A renormalized lower bound for a spin-½ chain with XXZ, XZX and Z terms

Each site n ∈ ℤ has a spin ½, with Pauli matrices Xₙ, Yₙ, Zₙ, and

H = Σₙ [XₙXₙ₊₁Zₙ₊₂ + 2 XₙZₙ₊₁Xₙ₊₂ − 0.5 Zₙ].

Bound the ground-state energy per site, e, by consistent marginals that a matrix-product tensor compresses.

Bounds are rounded outwards (lower ones down, upper ones up). Gaps come from the printed numbers.

Take the matrix-product state with A(↑) = [[3, −3], [3, 3]] and A(↓) = [[4, 0], [0, −4]]. On the entries 11, 12, 22 of a symmetric M, its transfer map M → ΣAMAᵀ is [[25, −18, 9], [9, −16, −9], [9, 18, 25]], with leading eigenvalue 34. Contracting with the fixed point [[0.500, 0], [0, 0.500]] (shown rounded) on both sides gives ⟨XₙXₙ₊₁Zₙ₊₂⟩ = 0.0000, ⟨XₙZₙ₊₁Xₙ₊₂⟩ = −0.9965 and ⟨Zₙ⟩ = 0.0588, so e ≤ −2.0224. Bond dimension χ = 48 gives e ≤ −2.1553. The best product state found has −1.3450, which puts the correlation energy at about 0.8103. Gaps to −2.1553, in brackets below, are fractions of that.

Minimizing the energy over density matrices of a window whose left and right marginals agree gives e ≥ −3.023 on 3 sites (107%), −2.271 on 4 (14%), −2.270 on 5 (14%), −2.249 on 6 (12%), −2.189 on 7 (4.2%) and −2.189 on 8 (4.2%), the last in 16 s.

Beyond six sites, keep only ω = (1⊗W⊗1)ρ(1⊗W⊗1)ᵀ, of side 4χ², where W sends the inner spins to the product of their matrices: ↑↑ → [[0, −18], [18, 0]], ↑↓ → [[12, 12], [12, −12]], ↓↑ → [[12, −12], [−12, −12]], ↓↓ → [[16, 0], [0, 16]], and so on. If R and L multiply in one more spin's matrix on the right and on the left, the next length's ω′ ⪰ 0 has tr_right ω′ = (1⊗R)ω(1⊗R)ᵀ and tr_left ω′ = (L⊗1)ω(L⊗1)ᵀ. The state is also averaged over the rotation by π about z, which the six-site ρ must respect. The true state meets all these conditions whatever the tensor, so each entry below is a lower bound on e. A column ends when it stalls, closes the gap or grows costly.

sites | side of ρ | the tensor above | a χ = 3 tensor with energy −2.083 | a χ = 4 tensor with energy −2.1488
8 | 256 | −2.190 (4.3%), 0.1 s | −2.189 (4.2%), 0.4 s | −2.189 (4.2%), 3 s
12 | 4096 | −2.186 (3.8%), 0.2 s | −2.167 (1.4%), 1 s | −2.1639 (1.1%), 12 s
16 | 65536 | −2.185 (3.7%), 0.3 s | −2.1648 (1.2%), 2 s | −2.1601 (0.59%), 24 s
24 | 2²⁴ | not run | −2.1646 (1.1%), 4 s | −2.1590 (0.46%), 49 s
32 | 2³² | not run | −2.16451 (1.1%), 5 s | not run

Compression leaves a gap of 0.0037 at best in this table, 9.1 times smaller than the 0.0337 of eight full sites. A random χ = 2 tensor gives −2.194 (4.8%) on 12 sites. Altogether −2.1590 ≤ e ≤ −2.1553. The lower bound comes from the table's entry for 24 sites and χ = 4, and the upper from the state with χ = 48, by separate certificates that are not printed.

uncertified mean | optimum on 24 sites, χ = 4 | a trial state of large χ
XₙXₙ₊₁Zₙ₊₂ | −0.2478 | −0.2378
XₙZₙ₊₁Xₙ₊₂ | −0.9188 | −0.9232
Zₙ | 0.1472 | 0.1423